Blume–Capel model on the rectangular lattice, with J₁, J₂, J₄, J₅, h and D

The infinite rectangular lattice consists of the integer points (x, y), with metric R² = x² + 2y². Each site has a spin S = 0 or ±1, and H = Σ J SᵢSⱼ + Σ D Sᵢ² − Σ h Sᵢ, counting each pair once, with couplings labelled by symmetry class.

class | R² | example | pairs per site
1 | 1 | (0,0) to (1,0) | 1
2 | 2 | (0,0) to (0,1) | 1
4 | 4 | (0,0) to (2,0) | 1
5 | 6 | (0,0) to (2,1) | 2

Bound the ground-state energy per site, E₀, for (J₁, J₂, J₄, J₅, h, D) = (6, −3, 1, 1, 5, 4), (20, 10, 5, 3, 53, 10) and (3, 1, 1, 1, 14, 1).

With spatial averages M = ⟨S⟩, Q = ⟨S²⟩ and C = ⟨SᵢSⱼ⟩, the energy per site is E = J₁C₁ + J₂C₂ + J₄C₄ + 2J₅C₅ − hM + DQ. An inequality that holds in every state of a small cluster can be averaged over all the cluster's symmetry images. That makes it a linear constraint on these moments in any configuration, periodic or not. Below, a, b, c, … are the values on a cluster's sites, in order, and brackets give the classes of their pairs. Each step adds a constraint that the last optimum violates, and minimizes E again. The steps were picked from a wider search, with the final certificate known.

For (6, −3, 1, 1, 5, 4), E = −5M + 4Q + 6C₁ − 3C₂ + C₄ + 2C₅. Term by term, E ≥ −17 at the moments (M, Q, C₁, C₂, C₄, C₅) = (1, 0, −1, 1, −1, −1).
On the site a (0,0), the integer N = a has ⟨N⟩ = M and ⟨N²⟩ = Q, so N(N−1) ≥ 0 gives L₁ = −M + Q ≥ 0. It was −1 at the last optimum; now linear programming gives E ≥ −13 at (1, 1, −1, 1, −1, −1).
On (0,0), (1,0) [in class 1], (a+b)(a+b−1) ≥ 0 gives L₂ = −M + Q + C₁ ≥ 0. It was −1; now E ≥ −8 at (0, 1, −1, 1, −1, −1).
On the straight row a (0,0), b (1,0), c (2,0) [ab, bc in class 1; ac in 4], (a+b+c)(a+b+c−1) ≥ 0 gives L₃ = −3M + 3Q + 4C₁ + 2C₄ ≥ 0. It was −3; now E ≥ −13/2 at (0, 1, −1, 1, 1/2, −1).
On (0,0), (2,0), (0,1) [ac in 2; ab in 4; bc in 5], −ab − ac + bc ≥ −1 in all 3³ states, so L₄ = 1 − C₂ − C₄ + C₅ ≥ 0. It was −3/2; now E ≥ −4 at (1, 1, 0, 1, 0, 0).
On (0,0), (2,1) [in class 5], −a − b + ab ≥ −1 in all 3² states, so L₅ = 1 − 2M + C₅ ≥ 0. It was −1; now E ≥ −19/5 at (3/5, 1, −2/5, 1, 1/5, 1/5).
On the sites of L₂, −a − b + ab ≥ −1 in all 3² states, so L₆ = 1 − 2M + C₁ ≥ 0. It was −3/5; now E ≥ −11/3 at (1/3, 1, −1/3, 1, −1/3, −1/3).
The certificate is E + 11/3 = (13/9)L₃ + (17/9)L₄ + (1/9)L₅ + (2/9)L₆ + (1/3)(1 − Q) + (10/9)(1 − C₂), in which no term is negative. From above, a search of periodic cells suggests S = −1 where x ≡ 0 mod 3; otherwise S = +1 (3-site cell). Per cell SᵢSⱼ sums to −1 over 3, 3 over 3, −1 over 3 and −2 over 6 pairs, which matches the optimum, so E₀ = −11/3.
Relative to the ordering energy (a uniformly random configuration’s energy minus this one’s), 8/3 + 11/3 = 19/3, the gap went 211%, 147%, 68%, 45%, 5.3%, 2.1%, 0, and dropping one constraint reopens it to 68% (L₃), 45% (L₄), 2.1% (L₅) or 2.1% (L₆). As M = 1/3 + (1/9)L₃ + (2/9)L₄ − (2/9)L₅ − (4/9)L₆ + (1/3)(1 − Q) − (2/9)(1 − C₂), any configuration within ε of E₀ has 1/3 − 2ε ≤ M ≤ 1/3 + ε.

For (20, 10, 5, 3, 53, 10), E = −53M + 10Q + 20C₁ + 10C₂ + 5C₄ + 6C₅. With L₁ to L₆, E ≥ −137/4 at (3/4, 3/4, 1/2, −1, −1, 1/2).
On (0,0), (0,1) [in class 2], (a+b)(a+b−1) ≥ 0 gives L₇ = −M + Q + C₂ ≥ 0. It was −1; now E ≥ −128/5 at (3/5, 1, 1/5, −2/5, −1, 1/5).
On the sites of L₄, −3a − 3b − 5c + a² + b² + 3c² + 2ab + 4ac + 4bc ≥ −2 in all 3³ states, so L₈ = 2 − 11M + 5Q + 4C₂ + 2C₄ + 4C₅ ≥ 0. It was −12/5; now E ≥ −47/2 at (0, 1, −1, −1, 1/2, −1).
On the rectangle a (0,0), b (2,0), c (0,1), d (2,1) [ac, bd in 2; ab, cd in 4; ad, bc in 5], N = a+b+c+d has ⟨N⟩ = 4M and ⟨N²⟩ = 4Q + 4C₂ + 4C₄ + 4C₅, so N(N−1) ≥ 0 gives L₉ = −M + Q + C₂ + C₄ + C₅ ≥ 0. It was −1/2; now E ≥ −64/3 at (1/3, 1, −1/3, −2/3, 1/3, −1/3).
On the sites of L₇, −a − b + ab ≥ −1 in all 3² states, so L₁₀ = 1 − 2M + C₂ ≥ 0. It was −1/3; now E ≥ −85/4 at (1/4, 3/4, −1/2, −1/2, 1/2, −1/2).
The certificate is E + 85/4 = (17/4)L₂ + (1/2)L₅ + (63/4)L₆ + (1/4)L₈ + (9/2)L₉ + (9/2)L₁₀. Take S = −1 where x − y ≡ 0 mod 4; S = 0 for 2; otherwise S = +1 (4-site cell). Per cell SᵢSⱼ sums to −2 over 4, −2 over 4, 2 over 4 and −4 over 8 pairs, which matches the optimum, so E₀ = −85/4.
Relative to the ordering energy, 20/3 + 85/4 = 335/12, the gap went 47%, 16%, 8.1%, 0.30%, 0, and dropping one constraint reopens it to 0.30% (L₅), 21% (L₆), 0.90% (L₈), 8.1% (L₉) or 0.30% (L₁₀). Dropping just L₂ costs nothing. For general couplings the multipliers are (6J₁ + 6J₂ − 10J₄ + 12J₅ − 3h + D)/4 on L₂, (2J₁ + 2J₂ − 4J₄ + 8J₅ − h − D)/2 on L₅, (10J₄ + 3h − 2J₁ − 6J₂ − 12J₅ − D)/4 on L₆, (2J₄ + h + D − 2J₁ − 2J₂ − 4J₅)/4 on L₈, (2J₁ + 2J₂ + 4J₅ − h − D)/2 on L₉ and (2J₁ + 4J₂ − 4J₄ + 4J₅ − h − D)/2 on L₁₀. Varying h alone, the proof holds for 52 ≤ h ≤ 54. Below 52 the structure is beaten by S = −1 where x + y ≡ 0 mod 2; otherwise S = +1 (2-site cell), with moments (0, 1, −1, −1, 1, −1).

For (3, 1, 1, 1, 14, 1), E = −14M + Q + 3C₁ + C₂ + C₄ + 2C₅. With L₁ to L₁₀, E ≥ −8 at (1, 1, 1, 1, −1, 1).
On (0,0), (2,0) [in class 4], −a − b + ab ≥ −1 in all 3² states, so L₁₁ = 1 − 2M + C₄ ≥ 0. It was −2; now E ≥ −45/7 at (4/7, 4/7, 1/7, 1/7, 1/7, 1/7).
On the sites of L₉, N = a+b+c+d has ⟨N⟩ = 4M and ⟨N²⟩ = 4Q + 4C₂ + 4C₄ + 4C₅, so (N−2)(N−3) ≥ 0 gives L₁₂ = 3 − 10M + 2Q + 2C₂ + 2C₄ + 2C₅ ≥ 0. It was −5/7; now E ≥ −25/4 at (3/4, 3/4, 1/2, 1/2, 1/2, 1/2).
The certificate is E + 25/4 = (1/2)L₁ + (3/2)L₅ + 3L₆ + (1/2)L₁₀ + (1/2)L₁₁ + (1/4)L₁₂. Take S = 0 where x − y ≡ 0 mod 4; otherwise S = +1 (4-site cell). Per cell SᵢSⱼ sums to 2 over 4, 2 over 4, 2 over 4 and 4 over 8 pairs, which matches the optimum, so E₀ = −25/4.
Relative to the ordering energy, 2/3 + 25/4 = 83/12, the gap went 25%, 2.6%, 0, and dropping one constraint reopens it to 3.6% (L₁), 6.0% (L₅), 40% (L₆), 3.6% (L₁₀), 3.6% (L₁₁) or 2.6% (L₁₂). The simpler choice of S = +1 everywhere has moments (1, 1, 1, 1, 1, 1), so the certificate's nonzero term is L₁₂ = 1, and it lies (1/4)·1 = 1/4 above the lower bound.

The searches whose results were kept took 0.4 s.